Relaxation rate of a kinetically constrained spin chain

In equilibrium the sites of an infinite chain independently hold 0 or 1, with probabilities 1/2 and 1/2. Site i is redrawn at rate 1 in the surroundings ·11 and at rate 2 in the surroundings ·01, ·10 (the dot is site i), and is frozen otherwise. Bound the generator's gap Δ.

All bounds are rounded outwards (lower ones down, upper ones up). The percentage width comes from the printed bounds.

Minus the generator is H = Σhᵢ, where hᵢ = g(1 − average over site i), and the rate g depends on the context, which is written with a dot for that site. A site with 11 on its right is always mobile, so that string can spread to free any site, and only constants are invariant.

On 2 free sites (in parentheses) between fixed ones, the nonzero blocks of H are
(00,01,10,11)01: [[1,−1,0,0], [−1,2,0,−1], [0,0,1,−1], [0,−1,−1,2]], characteristic polynomial x(x − 2)(x² − 4x + 2), eigenvalues 0, 2 − √2, 2, 2 + √2
(00,01,10,11)10: [[4,−2,−2,0], [−2,3,0,−1], [−2,0,4,−2], [0,−1,−2,3]]/2, characteristic polynomial x(x − 2)(x² − 5x + 5), eigenvalues 0, (5 − √5)/2, 2, (5 + √5)/2
(00,01,10,11)11: [[3,−1,−2,0], [−1,2,0,−1], [−2,0,3,−1], [0,−1,−1,2]]/2, characteristic polynomial x(x − 1)(2x² − 8x + 7), eigenvalues 0, 1, (4 − √2)/2, (4 + √2)/2
(01,11)00: [[1,−1], [−1,1]], eigenvalues 0, 2

On 3 free sites, the slowest blocks of H are
(000,001,010,011,100,101,110,111)01: [[2,−2,0,0,0,0,0,0], [−2,6,0,−2,0,−2,0,0], [0,0,4,−2,0,0,−2,0], [0,−2,−2,5,0,0,0,−1], [0,0,0,0,2,−2,0,0], [0,−2,0,0,−2,6,0,−2], [0,0,−2,0,0,0,4,−2], [0,0,0,−1,0,−2,−2,5]]/2, characteristic polynomial x(x − 2)(x² − 4x + 2)(x⁴ − 11x³ + 40x² − 54x + 21), eigenvalues 0, 2 − √2, 0.647, 1.84, 2, …
(000,001,010,011,100,101,110,111)11: [[3,−1,−2,0,0,0,0,0], [−1,4,0,−1,0,−2,0,0], [−2,0,5,−1,0,0,−2,0], [0,−1,−1,3,0,0,0,−1], [0,0,0,0,3,−1,−2,0], [0,−2,0,0,−1,4,0,−1], [0,0,−2,0,−2,0,5,−1], [0,0,0,−1,0,−1,−1,3]]/2, characteristic polynomial x(x − 1)(2x² − 8x + 7)(8x⁴ − 80x³ + 276x² − 380x + 171), eigenvalues 0, 0.891, 1, (4 − √2)/2, 1.86, …

Upper bounds. A test function Σₓe^(ikx)uₓ gives Δ ≤ f/S, its Dirichlet form over its variance, per site. Below, [w] is 1 where the string w occurs and 0 elsewhere. For u = [000000] at k = 0, f sums probability × rate × |change|² over one direction of each move that contributes: 00000(1→0)01 1/256 × 1 × 4; 00000(1→0)10 1/256 × 1 × 1; 00000(1→0)11 1/256 × 1/2 × 1; 10000(1→0)01 1/256 × 1 × 1. S is the Fourier sum of the covariances at all distances. The best few distinct bounds from each length of string, with k the best multiple of π/2 or π/3 for each u:
u | mean | covariance at distance 0, 1, … | k | S | f | Δ ≤
[0] | 1/2 | 1/4 | 0 | 1/4 | 5/16 | 5/4
[00] | 1/4 | 3/16, 1/16 | 0 | 5/16 | 13/32 | 13/10
[01] | 1/4 | 3/16, −1/16 | π | 5/16 | 17/32 | 17/10
[000] | 1/8 | 7/64, 3/64, 1/64 | 0 | 15/64 | 13/64 | 13/15
[100] | 1/8 | 7/64, −1/64, −1/64 | π/2 | 9/64 | 9/64 | 1
[0000] | 1/16 | 15/256, 7/256, 3/256, 1/256 | 0 | 37/256 | 13/128 | 26/37
[00000] | 1/32 | 31/1024, 15/1024, 7/1024, 3/1024, … | 0 | 83/1024 | 13/256 | 52/83
[000000] | 1/64 | 63/4096, 31/4096, 15/4096, 7/4096, … | 0 | 177/4096 | 13/512 | 104/177
Optimizing u on 2, 3, 7, 9 sites (2, 4, 64, 256 parameters, 0.5 s) gives Δ ≤ 1.21, 0.786, 0.459, 0.405.

Lower bounds. Let εₘ be the least nonzero level of m consecutive terms with the worst fixed boundary. Terms more than 2 apart commute, so their products are ≥ 0, and ‖h‖ ≤ 2. Squaring the block and adding its translates, as Knabe did, then gives Δ ≥ (mεₘ − 2² × 2)/(m − 2), which no length below makes positive. More flexibly, a semidefinite program makes Σᵢⱼhᵢhⱼ/(m − |i − j|) − γΣhᵢ/m + Y⊗1 − 1⊗Y ≥ 0 on the block, where Y acts on the excited states of m − 1 terms, within each class of strings that they connect. Over all translates Y cancels and only distant products are missing, so H² ≥ γH and Δ ≥ γ.
m | largest matrix | εₘ ≥ | that boundary | unknowns in Y | γ | seconds
3 | 8 | 0.5857 | …01 | 19 | fails (≈ −0.44) | 0.02
4 | 16 | 0.4815 | …01 | 91 | 0.0240 | 0.06
5 | 32 | 0.4506 | …01 | 395 | 0.218 | 0.2
6 | 64 | 0.4143 | …01 | 1643 | 0.249 | 2
7 | 128 | 0.3931 | …01 | 6699 | 0.264 | 51
8 | 256 | 0.3758 | …01 | – | not run | 0.2

What mattered at m = 6. Each version of that inequality is limited by a worst block state (uncertified), whose products at distance 0, 1, … add up to about the best γ, in units of its energy. With Y = 0 it has 10, 9, 17, 24, 12, 28% of its energy on successive terms, whereas Y forces equal shares.
version | % of its energy in the leading contexts | products by distance | γ
Y = 0 | ·01: 76, ·10: 20, ·11: 4 | 1.956, −0.414, −1.877, 0.109, 0.061, 0.006 | none
no products beyond distance 2 | ·01: 72, ·10: 19, ·11: 9 | 1.909, −0.228, −1.764 | none
full | ·01: 74, ·10: 17, ·11: 9 | 1.912, −0.194, −1.641, 0.095, 0.071, 0.007 | 0.249

So 0.264 ≤ Δ ≤ 0.405, a width of 35% of the upper bound.